# A lower bound for every wave function made of electron pairs in fixed orbitals: 6 electrons in 6 orbitals of ScF(CO)₃

ScF(CO)₃, tetrahedral at the metal. Bond lengths in Å: Sc–C3, Sc–C5, Sc–C7 2.02; C7–O8 1.15. We keep 6 electrons in 6 localized RHF/6-31G orbitals, and freeze the other 66. Filled in the mean field: 1 = π(C7–O8), 2 = pz(F), 3 = d(Sc) + p(C3) − p(C5) + p(C7). Empty: 4 = π*(Sc–C7–O8), 5 = s(Sc), 6 = d(Sc). Only h_pp and the Coulomb and exchange integrals are kept, as no others matter below.

H = Σ h_pq E_pq + ½ Σ (pq|rs) (E_pq E_rs − δ_qr E_ps), where E_pq = a†_p↑ a_q↑ + a†_p↓ a_q↓. It is defined by these rounded integrals, in units of 5 millihartree, with h_pq = h_qp and (pq|rs) = (qp|rs) = (rs|pq). Any others are zero.
h11 = −388, h22 = −411, h33 = −287, h44 = −289, h55 = −216, h66 = −267
(11|11) = 129, (11|22) = 27, (11|33) = 42, (11|44) = 86, (11|55) = 33, (11|66) = 37, (22|22) = 165, (22|33) = 40, (22|44) = 37, (22|55) = 52, (22|66) = 61, (33|33) = 61, (33|44) = 58, (33|55) = 47, (33|66) = 67, (44|44) = 92, (44|55) = 44, (44|66) = 60, (55|55) = 45, (55|66) = 55, (66|66) = 112
(13|13) = 3, (14|14) = 21, (25|25) = 1, (26|26) = 1, (34|34) = 14, (35|35) = 2, (36|36) = 2, (45|45) = 1, (46|46) = 1, (56|56) = 3

Proved bounds are rounded outwards, the gaps between them come from the printed numbers, and a number after “at most” is rounded up. Means, estimates and other approximate numbers below are rounded one at a time, so a list of them can miss its exact total in the last digit, and one that shows as zero may just be small.

Let E be the lowest energy of 6 electrons among states in which each of these orbitals is either empty or doubly occupied (seniority zero). They include perfect pairing, the antisymmetrized geminal power and pair coupled cluster in these orbitals, so a lower bound on E limits the expectation value of H in any of those wave functions.

## Pairs as hard-core bosons

Let b_p = a_p↓ a_p↑ and N_p = b_p†b_p, which is 0 or 1. The b of different orbitals commute, and b_p b_p† = 1 − N_p. On these states
H = Σ_p (2 h_pp + (pp|pp)) N_p + Σ_{p<q} (4 (pp|qq) − 2 K_pq) N_p N_q + Σ_{p<q} K_pq (b_p†b_q + b_q†b_p),
with K_pq = (pq|pq). Count departures from the mean-field state Φ by x_i = 1 − N_i for its filled orbitals and x_a = N_a for its empty ones. Then the first two sums are
D = −1387 + 377 x1 + 389 x2 + 191 x3 + 168 x4 + 135 x5 + 232 x6 + 108 x1x2 + 162 x1x3 − 302 x1x4 − 132 x1x5 − 148 x1x6 + 160 x2x3 − 148 x2x4 − 206 x2x5 − 242 x2x6 − 204 x3x4 − 184 x3x5 − 264 x3x6 + 174 x4x5 + 238 x4x6 + 214 x5x6

## A trial state

Moving a pair from i to a raises D by some Δ. If that were the only excitation, it would have the amplitude −t, with t = K/(Δ/2 + √(Δ²/4 + K²)), and would lower the energy by K t. These are the main ones.

| i → a | K | Δ | t | K t |
| --- | --- | --- | --- | --- |
| 1 → 4 | 21 | 243 | 0.0858 | 1.80 |
| 2 → 5 | 1 | 318 | 0.003 | 0.00 |
| 2 → 6 | 1 | 379 | 0.003 | 0.00 |
| 3 → 4 | 14 | 155 | 0.0896 | 1.25 |
| 3 → 5 | 2 | 142 | 0.014 | 0.03 |
| 3 → 6 | 2 | 159 | 0.013 | 0.03 |

Tuning the amplitudes numerically for the lowest energy gives
ψ = exp(−0.08 b4†b1 − 0.09 b4†b3 − 0.01 b5†b3 − 0.01 b6†b3) Φ.
Summing exactly over its 7 configurations gives ⟨x⟩ ≈ (0.006, 0.000, 0.008, 0.014, 0.000, 0.000). D has the mean −1384.199 and the hops −5.828, both rounded up, so E ≤ −1390.02.

## A nearly linear bound on D

The squares will need a positive multiple of each x, so first get rid of most of D's products. They are large, but they are nearly those of the square of the total charge. With y_i = −x_i and y_a = x_a, the sum Σ y is zero, so we may subtract (Σ λ_p y_p)(Σ y). That takes λ_p + λ_q from the coefficient of each y_p y_q, and λ_p from that of x_p, as x² = x. If every y_p y_q had the same coefficient, taking each λ to be half of it would remove them all. In general we tune the λ numerically for the best final bound, together with the bounds on the products that remain. That tuning allows the square of any combination of the b, or of the b†, and not only the simpler squares in the next section. Tuning the λ, with general squares and nothing rounded, reaches a lower bound of about −1390.06 (computed, not proved). With
λ = (55, 53, 107, 97, 77, 137),
D = −1387 + 322 x1 + 336 x2 + 84 x3 + 71 x4 + 58 x5 + 95 x6 − 150 x1x4 + 44 x1x6 + 2 x2x4 − 76 x2x5 − 52 x2x6 − 20 x3x6 + 4 x4x6
Drop the positive products. Bound each negative one by its own x, using x_p (1 − x_q) ≥ 0:
−150 x1x4 ≥ −150 x1, −76 x2x5 ≥ −76 x2, −52 x2x6 ≥ −52 x2, −20 x3x6 ≥ −20 x6
That leaves
D ≥ −1387 + 172 x1 + 208 x2 + 84 x3 + 71 x4 + 58 x5 + 75 x6

## Squares that vanish to first order

To first order in its amplitudes, a state like ψ is annihilated by B_i = b_i† + Σ_a t_ia b_a† and by B_a = b_a + Σ_i t_ia b_i. Subtract Σ z_p B_p†B_p from H. That removes the hop between i and a exactly if t_ia = K_ia/(z_i + z_a). The squares of the B also contain z_p x_p + r_p (1 − x_p), where r_p = Σ_q z_q t_pq², which we round up, and the r are what lowers the bound. A hop c between two filled or two empty orbitals becomes a square when |c| (x_p + x_q) is added, so that is taken from the x too. The z should be as large as all this allows. Subtracting μ Σ y trades the filled orbitals' coefficients against the empty ones'. The numerically tuned value μ = −14 leaves room for
z = (156.2, 193.9, 68.3, 84.8, 68, 85)
B1 = b1† + (21/241) b4†
B2 = b2† + (1/261.9) b5† + (1/278.9) b6†
B3 = b3† + (14/153.1) b4† + (2/136.3) b5† + (2/153.3) b6†
B4 = b4 + (21/241) b1 + (14/153.1) b3
B5 = b5 + (1/261.9) b2 + (2/136.3) b3
B6 = b6 + (1/278.9) b2 + (2/153.3) b3

The squares' cross terms also change the hops between two filled or two empty orbitals, to c = K_pq − Σ_s z_s t_ps t_qs. The table below adds up their unrounded sizes for each orbital, and rounds up. The c are about
0.00 for 1–2, 2.32 for 1–3, −0.01 for 2–3, 0.91 for 4–5, 0.92 for 4–6, 2.98 for 5–6

| orbital | coefficient of x, with μ | z | r | sizes of its leftover hops | what is left |
| --- | --- | --- | --- | --- | --- |
| 1 | 158 | 156.2 | 0.644 | 2.33 | 0.114 |
| 2 | 194 | 193.9 | 0.003 | 0.01 | 0.093 |
| 3 | 70 | 68.3 | 0.739 | 2.34 | 0.099 |
| 4 | 85 | 84.8 | 1.758 | 1.83 | 0.128 |
| 5 | 72 | 68 | 0.018 | 3.9 | 0.118 |
| 6 | 89 | 85 | 0.015 | 3.91 | 0.105 |

No leftover is negative. Hence E ≥ −1387 − 0.644 − 0.003 − 0.739 − 1.758 − 0.018 − 0.015 = −1390.177.

The lower bound is at most 0.16 below the upper bound. Evaluating each nonnegative part in ψ shows where that slack lies.

| part | slack |
| --- | --- |
| the squares for the filled orbitals | 0.02 |
| the squares for the empty orbitals | 0.03 |
| the squares for the leftover hops | 0.10 |
| the products that were dropped or bounded | 0.00 |
| the leftover terms in x, and rounding | 0.01 |

We also tried paying for the hops 1–3, 4–5 and 4–6 with squares of B_p + B_q, for an estimated gain of up to 0.13. But rounding the new amplitudes left small hops that cost about 0.05, and in all the bound rose by only about 0.051, so we stay with the simpler proof. That try skipped any hop whose estimate was under 5% of the largest.

## Result

So, rounding outwards, −1390.18 ≤ E ≤ −1390.02 is proved for this Hamiltonian. The window is 0.16 wide (about 0.80 millihartree), against the 3.02 by which the upper bound lies below the mean-field determinant. Diagonalizing in floating point gives E ≈ −1390.04, which isn't part of the proof.